A wire network of four cells at flux 1/3 per square

1 2 ·
3 3 4

Equal digits mark the unit squares of one cell, and thin wires follow the cells' outlines. With f = 1/3 flux quanta per square, bound the lowest eigenvalue λ of (−i d/ds − a)², where a is the vector potential along a wire and junctions are Kirchhoff. In a superconductor, λ sets the Little–Parks shift of Tc.

Bounds are rounded outwards (lower ones down, upper ones up). Percentages come from the printed bounds.

From the picture's lower left corner, the junctions are at A(1, 2), B(0, 1), C(1, 1), D(2, 1), E(2, 0). A ring of length P whose flux is δ from an integer costs at least (2πδ/P)². Share out each wire's kinetic energy among rings:

cells enclosed | wires | P | flux | level | share | share×level ≥
1 | AB AC BC | 4 | 1/3 | π²/36 | 1/3 | 0.0913
2 | AC AD CD | 4 | 1/3 | π²/36 | 1/3 | 0.0913
3 | BC BE CD DE | 6 | 2/3 | π²/81 | 2/3 | 0.0812
4 | DE DE′ | 4 | 1/3 | π²/36 | 1/3 | 0.0913
1, 2, 3, 4 | AB AD BE DE′ | 10 | 5/3 | π²/225 | 1/3 | 0.0146

No wire's shares may exceed 1 in all, and each wire collects share×level from every ring through it. The phase θ is for later.

wire | cells beside it | ℓ | θ = 2πf∫x dy | share used | cost per probability
AB | 1 | 2 | 0 | 2/3 | 0.0913 + 0.0146 = 0.1059
AC | 1, 2 | 1 | −2π/3 | 2/3 | 0.0913 + 0.0913 = 0.1826
AD | 2 | 2 | −4π/3 | 2/3 | 0.0913 + 0.0146 = 0.1059
BC | 1, 3 | 1 | 0 | 1 | 0.0913 + 0.0812 = 0.1725
BE | 3 | 3 | 0 | 1 | 0.0812 + 0.0146 = 0.0958
CD | 2, 3 | 1 | 0 | 1 | 0.0913 + 0.0812 = 0.1725
DE | 3, 4 | 1 | −4π/3 | 1 | 0.0812 + 0.0913 = 0.1725
DE′ | 4 | 3 | −2π | 2/3 | 0.0913 + 0.0146 = 0.1059

The cheapest wire bounds the whole, so λ ≥ 0.0958, set by BE. From above, London's trial state has constant modulus. If its phase winds (0, 0, 1, 0) times around the cells, its loop currents 2πj obey Kirchhoff's equations, with lengths as resistances and winding − flux as the source:

4j₁ − j₂ − j₃ = −1/3
−j₁ + 4j₂ − j₃ = −1/3
−j₁ − j₂ + 6j₃ − j₄ = 1 − 2/3
−j₃ + 4j₄ = −1/3

Thus j = (−20, −20, 1, −15)/183, and Σj×(right side) = 56/549. Times 4π², over the total length 14, this gives λ ≤ 0.2877. The windings (0, 1, 1, 0) give the next-lowest value, 0.4849.

Solving on each wire gives an exact count. The levels below k² number Σ⌊kℓ/π⌋ plus the negative pivots of the Hermitian matrix with diagonal Σ cot kℓ and off-diagonals −Σexp(iθ)/sin kℓ.

Here every kℓ is below π, so only the pivots count.

k | pivots, A to E | count
0.4949 | 3.17, 2.14, 2.58, 3.06, 0.0014 | 0
0.495 | 3.17, 2.14, 2.58, 3.06, −0.00050 | 1

The count gives 0.244926 ≤ λ ≤ 0.245025. The rings reach 39% of that upper bound, and London's exceeds it by 17%.

The three methods at this and other fields:

flux f | rings' bound, best shares | λ | London's bound | windings
1/12 | 0.0315 | 0.0499 to 0.0500 | 0.0508 | (0, 0, 0, 0)
1/6 | 0.0873 | 0.171 to 0.172 | 0.203 | (0, 0, 0, 0)
1/4 | 0.109 | 0.187 to 0.188 | 0.203 | (0, 0, 1, 0)
1/3 | 0.0978 | 0.244926 to 0.245025 | 0.288 | (0, 0, 1, 0)
5/12 | 0.0644 | 0.278 to 0.279 | 0.426 | (0, 1, 1, 0)
1/2 | 0.154 | 0.282 to 0.283 | 0.467 | (0, 1, 1, 0)